Is there a bond in the 5gφ state of an electron and the charges 1 and 0.5?

An electron in ℝ³ has H = −½Δ − 1/r_A − 0.5/r_B in atomic units, with A and B fixed R apart. In ξ = (r_A+r_B)/R and η = (r_B−r_A)/R, the level that becomes 5g in the united atom, 5gφ, has axial angular momentum m = 3, no node in ξ and one node in η. With its energy E(R), does W = E + 0.5/R have a well, or dip under its limit at infinite R?

Bounds are rounded outwards (lower ones down, upper ones up), with the well's depth rounded down and distances after "good to" up. The percentage comes from the printed numbers.

4fφ and 5gφ never cross, so at large R they end at −1/32 (n = 4 on A) and −1/50 (n = 5 on A), 5gφ with parabolic numbers n₁ = 0, n₂ = 1. There W ≈ −1/50 − 15/(4R²) + 225/(2R³) (uncertified), which attracts at long range through the n = 5 state's dipole in the field of charge 0.5.

With E = −2p²/R², 2r_Ar_B(H−E) is the sum of X = −∂(ξ²−1)∂ + 9/(ξ²−1) + p²(ξ²−1) − 1.5Rξ on ξ > 1 and Y = −∂(1−η²)∂ + 9/(1−η²) + p²(1−η²) − 0.5Rη on |η| < 1. X's lowest eigenvalue α and Y's second β grow with p and cancel at the level, so 5gφ lies above a trial energy exactly when α + β > 0 there. On Laguerre and Legendre series, X and Y are diagonal plus a sum of squares. Dropping the squares beyond a cut gives exact floors under α and β, and zeroing the coefficients beyond it gives ceilings.
An uncertified scan of the curve suggests three distances, and their energies the trial value W = −0.0209, where p² = 0.25R + 0.01045R²:
R = 30, p² ≈ 16.905: α ≥ −31.6 and β ≥ 32.3, so α + β ≥ 0.7.
R = 40, p² ≈ 26.720: α ≤ −39.58 and β ≤ 39.51, so α + β ≤ −0.07.
R = 50, p² ≈ 38.625: α ≥ −47.2 and β ≥ 47.3, so α + β ≥ 0.1.
So W is under −0.0209 at 40 but above it at 30 and 50, and has a minimum between. Shorter cuts at N Laguerre and L Legendre terms show how many that takes:
N | L | W(30) ≥ | W(40) ≤ | W(50) ≥ | well? | time
2 | 3 | −0.03014 | −0.01916 | −0.05299 | undecided | 9 ms
2 | 5 | −0.02206 | −0.02067 | −0.02555 | undecided | 8 ms
2 | 7 | −0.02062 | −0.02088 | −0.02193 | undecided | 8 ms
3 | 9 | −0.02027 | −0.02094 | −0.02084 | yes | 9 ms
3 | 11 | −0.02027 | −0.02094 | −0.02082 | yes | 10 ms

Closer triples narrow it. W(40) is at least 2.4×10⁻⁵ under W(38) and 1.7×10⁻⁶ under W(42). W(40.8) is at least 1.2×10⁻⁷ under W(40.6) and 1.0×10⁻⁷ under W(41). So a minimum lies within 0.2 of 40.8, where W ≤ −0.020949.

Here are more enclosures along 5gφ. The kinetic energy T, and W's slope, which the virial theorem gives as −(W+T)/R from unrounded values, are uncertified.
R | E | W + 1/50 | T | slope
24 | [−0.03929, −0.03928] | [0.00154, 0.00156] | 0.0298 | −0.00047
33 | [−0.035810, −0.035809] | [−0.000659, −0.000657] | 0.0238 | −9.4×10⁻⁵
40 | [−0.033448, −0.033447] | [−0.000948, −0.000947] | 0.0211 | −5.0×10⁻⁶
51 | [−0.030601, −0.030600] | [−0.000798, −0.000796] | 0.0198 | 2.0×10⁻⁵
65 | [−0.028246, −0.028245] | [−0.000554, −0.000552] | 0.0197 | 1.4×10⁻⁵
100 | [−0.025273, −0.025272] | [−0.000273, −0.000272] | 0.0198 | 4.6×10⁻⁶
150 | [−0.023469, −0.023468] | [−0.000136, −0.000134] | 0.0199 | 1.6×10⁻⁶

To cover the gaps between these points, note that the product RE falls as R grows, with slope −T. So a floor under E at R keeps W ≥ −0.0218 inwards as far as (RE + 0.5)/(−0.0218):
E(150) ≥ −0.0235 gives RW ≥ −3.025, good to 139.
E(139) ≥ −0.0238 gives RW ≥ −2.8082, good to 129.
E(129) ≥ −0.0241 gives RW ≥ −2.6089, good to 119.7.
E(119.7) ≥ −0.0244 gives RW ≥ −2.42068, good to 111.1.
E(111.1) ≥ −0.0248 gives RW ≥ −2.25528, good to 103.5.
E(103.5) ≥ −0.0251 gives RW ≥ −2.09785, good to 96.3.
E(96.3) ≥ −0.0255 gives RW ≥ −1.95565, good to 89.8.
E(89.8) ≥ −0.0259 gives RW ≥ −1.82582, good to 83.8.
E(83.8) ≥ −0.0264 gives RW ≥ −1.71232, good to 78.6.
E(78.6) ≥ −0.0268 gives RW ≥ −1.60648, good to 73.7.
In all, 36 steps reach 0, the shortest 1.5 long at R = 41.1. W ≥ −0.0211 takes 92 steps (0.7 s). W ≥ −0.02097 takes 236 steps (1.7 s).

So the least W for R ≤ 150 is in [−0.02097, −0.020949], a gap of 2.2% of the depth 0.000949 that comes next. 5gφ is bound by at least 0.000949 hartree (0.025 eV) against −1/50. Multiplying both charges by t, at R/t, multiplies E by t² and the repulsion by t³, so it stays bound for t < 1 + 0.000949×40.8/0.5, which is at least 1.077.